Completing the square for HeH₄⁵⁺ as a square pyramid

Nuclei 1–4 (charge 1) are at height z = 0, 1.4 from the z axis, at azimuths 0°, 90°, 180° and 270°; nucleus 5 (charge 2) is at (0,0,1.6). They are held fixed. An electron in ℝ³, at distances r₁, …, r₅ from them, has H = −½Δ − 1/r₁ − 1/r₂ − 1/r₃ − 1/r₄ − 2/r₅ in atomic units. We bound its ground energy E from below by an inequality that holds point by point.

Bounds are rounded outwards (lower ones down, upper ones up). Gaps, and the percentages of them closed, come from the printed numbers.

For any real vector field F, ‖∇ψ + Fψ‖² ≥ 0 shows that E is at least the infimum of W = V + ½div F − ½|F|², V being H's potential. With unit vectors uᵢ pointing away from the nuclei, div uᵢ = 2/rᵢ. So F = u₁ + u₂ + u₃ + u₄ + 2u₅ cancels V exactly, but reaches |F| = 6 far away and proves only E ≥ −18.

The point group C₄v makes the sites within {1–4} equivalent. The distances are
site | to 1 | to 2 | to 3 | to 4 | to 5
1 | 0 | 1.98 | 2.8 | 1.98 | 2.13
5 | 2.13 | 2.13 | 2.13 | 2.13 | 0

Keep those cusps but let F = Σ fᵢuᵢ weaken with tᵢ = rᵢ/(rᵢ + 2). Then V + ½div F = Σ [(fᵢ − Zᵢ)/rᵢ + ½uᵢ·∇fᵢ], Zᵢ being the charges. Tuning the coefficients, and then searching among round ones nearby, gives
f₁ = 1 − 2.2t₁ − 3.3t₁² + 2.8t₁(t₂+t₄) − 1.7t₁t₃ + 0.9t₁t₅,
f₅ = 2 − 2.3t₅ − 4.6t₅² + 1.6t₅(t₁+t₂+t₃+t₄),
and the others by symmetry. Far away every t is 1, so Σ fᵢ = 4×0.3 + 1.5 = 2.7 and W = −3.645. At some nearer points, in floating point, with W from the two rounded columns before it:
point | all tᵢ | all fᵢ | V + ½div F | ½F² | W
centroid | 0.42 0.42 0.42 0.42 0.39 | 0.33 0.33 0.33 0.33 1.45 | −3.423 | 0.661 | −4.084
midway 1–2 | 0.33 0.33 0.53 0.53 0.48 | 0.55 0.55 0.13 0.13 1.13 | −3.076 | 0.802 | −3.878
midway 1–5 | 0.35 0.47 0.53 0.47 0.35 | 0.54 0.17 0.15 0.17 1.65 | −3.049 | 0.704 | −3.753
midway 1–3 | 0.41 0.41 0.41 0.41 0.44 | 0.36 0.36 0.36 0.36 1.24 | −3.357 | 0.769 | −4.126
2 beyond 1, seen from the centroid | 0.50 0.65 0.70 0.65 0.66 | 0.58 0.05 0.18 0.05 1.10 | −1.175 | 1.881 | −3.056
At a nucleus W stays finite, but can depend on the direction of approach: −3.48 ± 0.59 at 1 and −3.57 ± 0.19 at 5. The lowest value that a search finds is −4.151, at the distances 2.1, 2.1, 2.6, 2.6, 0.64 from the nuclei. Points prove nothing between them, so interval arithmetic covers space, up to symmetry, with about 20000 boxes, and proves W ≥ −4.16 in all of them and beyond. Hence E ≥ −4.16.

W is concave in the coefficients, so tuning them is a convex problem. The proved floors below come from unrounded coefficients, tuned with a penalty on their size and a margin far away to spare boxes; the last column is the optimum without those, on sample points and uncertified. If ten million boxes give no proof, the penalty is raised, and the table counts only the last try. Gaps are measured from the top of −3.963 ≤ E ≤ −3.950, which 18 Sturmian shells give in 3.0 s.
terms in fᵢ | coefficients | E ≥ | gap/(−E) | boxes | time | optimum
tᵢ | 2 | −5.83 | 48% | 2000 | 0.7 s | −5.76
up to tᵢ² | 4 | −5.53 | 40% | 2000 | 0.5 s | −5.47
up to tᵢ⁴ | 8 | −4.32 | 9.4% | 20000 | 0.9 s | −4.31
up to tᵢ², tᵢtⱼ | 8 | −4.12 | 4.3% | 50000 | 1.0 s | −4.11
up to tᵢ³, tᵢtⱼ | 10 | −4.042 | 2.3% | 200000 | 3.6 s | −4.040
up to tᵢ⁴, tᵢtⱼ, tᵢ²tⱼ, tᵢtⱼ² | 20 | −3.973 | 0.58% | 2000000 | 15 s | −3.972

From the optimum −5.47, two more powers of tᵢ close 76% of the gap, and the products tᵢtⱼ instead close 89%. Leaving out one product and its symmetric partners lowers the optimum −4.11 to −4.36 for t₁t₅ (2.13 apart), but widens the fourth row's optimal gap by under a fifth for t₁t₂ (1.98 apart) or t₁t₃ (2.8 apart).